The 3sσ level of NHe⁸⁺ at R = 0.5 bohr

An electron in ℝ³ has H = −½Δ − 7/r_A − 2/r_B in atomic units, with A and B fixed 0.5 apart. In ξ = (r_A+r_B)/0.5 and η = (r_B−r_A)/0.5, 3sσ has axial angular momentum m = 0, 2 nodes in ξ and no node in η. We enclose the 3sσ eigenvalue E.

Bounds are rounded outwards (lower ones down, upper ones up). Gaps and percentages come from the printed numbers, unless stated otherwise.

At R = 0 the level is the 3s state of charge 9, at −9/2. At large R, 3sσ becomes A's n = 3 parabolic state with n₁ = 2, n₂ = 0, at −49/18.

With E = −8p², 2r_Ar_B(H−E) splits into
X = −∂(ξ²−1)∂ + p²(ξ²−1) − 4.5ξ on ξ > 1 and Y = −∂(1−η²)∂ + p²(1−η²) − 2.5η on |η| < 1.
Let α be X's third eigenvalue, and β Y's lowest. Both grow with p, and they cancel at the p of 3sσ. So any p and λ with α ≥ λ ≥ −β prove E ≥ −8p², and the reverse inequalities prove the reverse.

For a lower bound take p = 0.7 and λ = 0.6, and put ν = 4.5/2p = 45/14 and x = 1.4(ξ−1). Expand in Laguerre functions, f = e^(−x/2) Σ cₖLₖ(x). X is the diagonal 2.8(k+1/2) − ν(ν−1) − 4.5, plus D†D with D = x d/dx + x/2 − 31/14. D†D is a sum of squares that link neighbouring k. Dropping the squares that reach k ≥ 4 can only lower X − 0.6. It leaves a diagonal tail ≥ 0.382 and this form, exact in the proof and rounded here:
−10.82c₀² − 8.017c₁² − 5.217c₂² − 2.417c₃² + (2.214c₀ + c₁)² + (1.214c₁ + 2c₂)² + (0.2143c₂ + 3c₃)².
Gaussian elimination, here and below on the exact form, gives the pivots −5.91 (c₀), −4.71 (c₁), 0.0798 (c₂), 1.40 (c₃). Each negative one counts an eigenvalue under λ, and with 2 negative pivots, α ≥ 0.6.

On series Σ (2l+1)uₗPₗ(η) of Legendre polynomials, Y + 0.6 has the form Σ [(2l+1)(l²+l−1.9)uₗ² + 2.5(l+1)(uₗ−uₗ₊₁)² + 0.49(l+1)(l+2)(uₗ−uₗ₊₂)²/(2l+3)]. Dropping the squares that reach l ≥ 4 leaves a tail ≥ 18.1 and this symmetric 4×4 band matrix:
l | diagonal | to l+1 | to l+2 | pivot
0 | 0.9267 | −2.5 | −0.3267 | 0.927
1 | 8.388 | −5 | −0.588 | 1.64
2 | 33.33 | −7.5 | – | 12.2
3 | 78.79 | – | – | 71.0
With no negative pivot, β ≥ −0.6 and E ≥ −8(0.7)² ≥ −3.920.

For an upper bound keep every square, but set the coefficients with k ≥ 4 or l ≥ 4 to zero, which can only raise α and β. At p = 0.695, λ = 0.53 and ν = 450/139, X − 0.53 gives
−10.88c₀² − 8.103c₁² − 5.323c₂² − 2.543c₃² + (2.237c₀ + c₁)² + (1.237c₁ + 2c₂)² + (0.2374c₂ + 3c₃)² + (−0.7626c₃)²,
with pivots −5.88 (c₀), −4.72 (c₁), 0.0304 (c₂), −9.63 (c₃), so α < 0.53. Y + 0.53 gives Σ [(2l+1)(l²+l−1.97)uₗ² + 2.5(l+1)(uₗ−uₗ₊₁)² + 0.483025(l+1)(l+2)(uₗ−uₗ₊₂)²/(2l+3)], which is about −0.52 at (u₀, u₁, u₂, u₃) = (12, 4, 1, 0). So β < −0.53 and E < −3.864.

Keeping N Laguerre and L Legendre terms, and tuning p, gives these bounds on E. The spreads are the distances between the two bounds on α, and on β, at the true p.
N | L | α spread | β spread | lower | upper | gap/(−E) | time
0 | 0 | – | – | −7.84 | none | – | 6 ms
4 | 2 | 0.004 | 0.8 | −4.25 | −3.84 | 11% | 6 ms
4 | 4 | 0.004 | 0.003 | −3.8917 | −3.8882 | 0.090% | 8 ms
5 | 6 | 0.0008 | 5×10⁻⁷ | −3.89029 | −3.88994 | 0.0090% | 10 ms
6 | 6 | 0.0002 | 5×10⁻⁷ | −3.890244 | −3.890169 | 0.0019% | 8 ms
8 | 6 | 1×10⁻⁵ | 5×10⁻⁷ | −3.8902265 | −3.8902212 | 0.00014% | 7 ms
10 | 6 | 1×10⁻⁶ | 5×10⁻⁷ | −3.89022508 | −3.89022436 | 1.9×10⁻⁵% | 8 ms
13 | 8 | 5×10⁻⁸ | 1×10⁻¹¹ | −3.890224697 | −3.890224673 | 6.2×10⁻⁷% | 7 ms
The first row, with no squares, solves 10p + 2.25/p − 5.0625/p² = 7. With long cuts but one whole group of squares omitted, the bound is −6.25 without D†D (61% too low), −4.69 without 2.5(1−η) (21% too low) and −4.02 without p²(1−η²) (3.3% too low).

Uncertified, the eigenfunctions of X and Y for 3sσ have ⟨ξ⟩ = 3.303, ⟨ξ²⟩ = 18.09, ⟨η⟩ = 0.562 and ⟨η²⟩ = 0.469. So ⟨1/r_A⟩ = 4(3.303 + 0.562)/(18.09 − 0.469) = 0.877, ⟨1/r_B⟩ = 4(3.303 − 0.562)/(18.09 − 0.469) = 0.622. Their unrounded values give ⟨−½Δ⟩ = 3.50 and, by the virial theorem, dE/dR = 0.79.

Going through the united atom's n = 3 shell, cuts that reach a gap of 0.01% before rounding give:
level | ξ, η nodes | p | N | L | E
3sσ | 2, 0 | 0.70 | 5 | 5 | [−3.8904, −3.8899]
3pσ | 1, 1 | 0.77 | 4 | 6 | [−4.7542, −4.7541]
3pπ | 1, 0 | 0.72 | 5 | 4 | [−4.1574, −4.1570]
3dσ | 0, 2 | 0.77 | 3 | 6 | [−4.7530, −4.7527]
3dπ | 0, 1 | 0.75 | 4 | 5 | [−4.5597, −4.5595]
3dδ | 0, 0 | 0.74 | 2 | 4 | [−4.3375, −4.3372]
This proves 3pσ < 3dσ < 3dπ < 3dδ < 3pπ < 3sσ.